Slowest relaxation of exchange of quanta between equally spaced levels

N particles react by
A + C ⇌ 2B, k = 2 forward, 4 back
A + D ⇌ B + C, k = 1 forward, 1 back
B + D ⇌ 2C, k = 4 forward, 2 back
at rates k·nn′/N, or k·n(n − 1)/N for like reactants. Bound the master equation's least nonzero decay rate Δ, over all compositions, as N → ∞.

All bounds are rounded outwards (lower ones down, upper ones up). The percentage width comes from the printed bounds.

Write dp/dt = −Hp/N. Detailed balance holds at A:B:C:D = 1:1:2:2, so H is similar to a sum of positive terms hᵢⱼ, one for each pair of particles. It conserves n(B) + 2n(C) + 3n(D). Two particles: H = [[2,−8], [−2,8]] on AC,BB; H = [[1,−1], [−1,1]] on AD,BC; H = [[4,−4], [−4,4]] on BD,CC; and H = 0 on any other pair. So a pair term has norm 10.

Upper bounds. The fractions obey a′ = −2ac − ad + 4b² + bc, b′ = 4ac + ad − 8b² − bc − 4bd + 2c², c′ = −2ac + ad + 4b² − bc + 8bd − 4c², d′ = −ad + bc − 4bd + 2c². Near an equilibrium, linear observables are eigenfunctions up to an error of order 1/√N, so each nonzero eigenvalue x of the linearized dynamics is at least Δ. Among the species present, its matrix is minus the Jacobian. For absent species it is instead minus the rate matrix of one such particle in that background, which counts as lost when a reaction leaves two of them. A search for equilibria with low x gave these examples. By composition A:B:C:D,
1:0:0:0 has [[0,0,0,0], [0,0,0,0], [0,0,2,0], [0,0,0,1]], x²(x − 1)(x − 2) = 0, so Δ ≤ 1.
0:0:0:1 has [[1,0,0,0], [0,4,0,0], [0,0,0,0], [0,0,0,0]], x²(x − 1)(x − 4) = 0, so Δ ≤ 1.
1:6:72:432 has [[576,−120,−4,1], [−720,1896,−286,23], [−288,−3432,584,−49], [432,1656,−294,25]]/511, x²(261121x² − 1574391x + 1490114) = 0, so Δ ≤ 1.176.
1:1:2:2 has [[6,−10,1,1], [−10,26,−11,3], [2,−22,19,−9], [2,6,−9,5]]/6, x²(18x² − 168x + 287) = 0, so Δ ≤ (28 − √210)/6 ≤ 2.252.
1:2:8:16 has [[32,−24,0,1], [−48,104,−34,7], [0,−136,68,−17], [16,56,−34,9]]/27, x²(81x² − 639x + 850) = 0, so Δ ≤ (71 − √1641)/18 ≤ 1.694.

Lower bounds. H² sums products of pair terms that coincide (≥ 0), share one particle (T) or are disjoint (R ≥ 0). If T + tR ≥ κH for n particles and some fixed t, averaging over the n-subsets of N particles gives T + tR(n − 3)/(N − 3) ≥ κH(N − 2)/(n − 2). For large N the left side is at most H², so Δ ≥ κ/(n − 2). For n = 3, κ is the least generalized eigenvalue away from the zero mode. On the classes of connected states on which H acts:
AAC,ABB: H = [[4,−8], [−4,8]], T = [[8,−16], [−8,16]], κ = 2
AAD,ABC,BBB: H = [[2,−1,0], [−2,3,−24], [0,−2,24]], T = [[2,−3,24], [−6,37,−408], [4,−34,384]], κ² − 17κ + 14 = 0, κ = (17 − √233)/2
ABD,ACC,BBC: H = [[5,−4,−2], [−4,8,−8], [−1,−4,10]], T = [[9,−12,6], [−12,40,−56], [3,−28,50]], 3κ² − 22κ + 27 = 0, κ = (11 − 2√10)/3
ACD,BBD,BCC: H = [[3,−8,−2], [−2,16,−4], [−1,−8,6]], T = [[5,−56,18], [−14,160,−52], [9,−104,34]], 2κ² − 21κ + 1 = 0, κ = (21 − √433)/4
ADD,BCD,CCC: H = [[2,−1,0], [−2,5,−12], [0,−4,12]], T = [[2,−5,12], [−10,41,−108], [8,−36,96]], κ² − 9κ + 4 = 0, κ = (9 − √65)/2
BDD,CCD: H = [[8,−4], [−8,4]], T = [[32,−16], [−32,16]], κ = 4
So Δ ≥ 0.0478.
For n = 4, t = 1, κ is the least generalized eigenvalue away from the zero mode. On the classes of connected states on which H acts:
AAAC,AABB: H = [[6,−8], [−6,8]], T + R = [[24,−32], [−24,32]], κ = 4
AAAD,AABC,ABBB: H = [[3,−1,0], [−3,5,−24], [0,−4,24]], T + R = [[6,−6,24], [−18,82,−456], [12,−76,432]], κ² − 20κ + 32 = 0, κ = 10 − 2√17
AABD,AACC,ABBC,BBBB: H = [[6,−4,−2,0], [−4,12,−8,0], [−2,−8,12,−48], [0,0,−2,48]], T + R = [[20,−24,0,96], [−24,112,−104,384], [0,−104,204,−2400], [4,16,−100,1920]], 7κ³ − 370κ² + 3668κ − 7696 = 0, κ = 2.900
AACD,ABBD,ABCC,BBBC: H = [[6,−8,−2,0], [−4,17,−4,−3], [−2,−8,10,−24], [0,−1,−4,27]], T + R = [[28,−88,4,72], [−44,210,−56,−30], [4,−112,156,−624], [12,−10,−104,582]], 39κ³ − 1432κ² + 13516κ − 21712 = 0, κ = 2.012
AADD,ABCD,ACCC,BBBD,BBCC: H = [[4,−1,0,0,0], [−4,8,−12,−24,−4], [0,−4,18,0,−8], [0,−2,0,36,−4], [0,−1,−6,−12,16]], T + R = [[12,−10,12,24,4], [−40,112,−192,−768,104], [16,−64,264,192,−176], [8,−64,48,1056,−168], [4,26,−132,−504,236]], 27κ⁴ − 1492κ³ + 24796κ² − 142608κ + 199296 = 0, κ = 2.029
ABDD,ACCD,BBCD,BCCC: H = [[10,−4,−2,0], [−8,9,−8,−3], [−2,−4,18,−12], [0,−1,−8,15]], T + R = [[68,−36,−20,36], [−72,74,−96,30], [−20,−48,308,−288], [24,10,−192,222]], 35κ³ − 1062κ² + 8400κ − 16896 = 0, κ = 3.107
ACDD,BBDD,BCCD,CCCC: H = [[4,−8,−2,0], [−2,24,−4,0], [−2,−16,10,−24], [0,0,−4,24]], T + R = [[12,−112,8,48], [−28,448,−100,96], [8,−400,196,−624], [8,64,−104,480]], 5κ³ − 202κ² + 2060κ − 1712 = 0, κ = 0.9105
ADDD,BCDD,CCCD: H = [[3,−1,0], [−3,9,−12], [0,−8,12]], T + R = [[6,−10,12], [−30,114,−156], [24,−104,144]], κ² − 14κ + 16 = 0, κ = 7 − √33
BDDD,CCDD: H = [[12,−4], [−12,4]], T + R = [[96,−32], [−96,32]], κ = 8
So Δ ≥ 0.455.

Lower bounds on Δ as n grows. Knabe's version uses only the n-particle gap ε and the pair term's norm, and the other columns are κ/(n − 2):
n | largest matrix | gap ε of H ≥ | Knabe (ε − 10)/(n − 2) | t = 0 | t = 1 | t = 100 | seconds
3 | 3 | 2.699 | none | 0.0478 | 0.0478 | 0.0478 | 0.05
4 | 5 | 3.514 | none | 0.415 | 0.455 | 0.538 | 0.07
5 | 6 | 4.388 | none | 0.582 | 0.626 | 0.702 | 0.09
7 | 10 | 6.224 | none | 0.742 | 0.779 | 4/5 | 0.1
10 | 18 | 9.083 | none | 0.839 | 0.862 | 0.862 | 0.2
15 | 36 | 13.96 | 0.304 | 0.881 | 0.909 | 0.909 | 0.4
25 | 91 | 23.85 | 0.602 | 0.919 | 0.946 | 0.946 | 1

So 0.946 ≤ Δ ≤ 1, a width of 5.4% of the upper bound. A worst state (uncertified) at n = 25, t = 100 has mean composition 4:≈0:<1:96%, against 0:0:0:100% for the nearest tied best equilibrium above.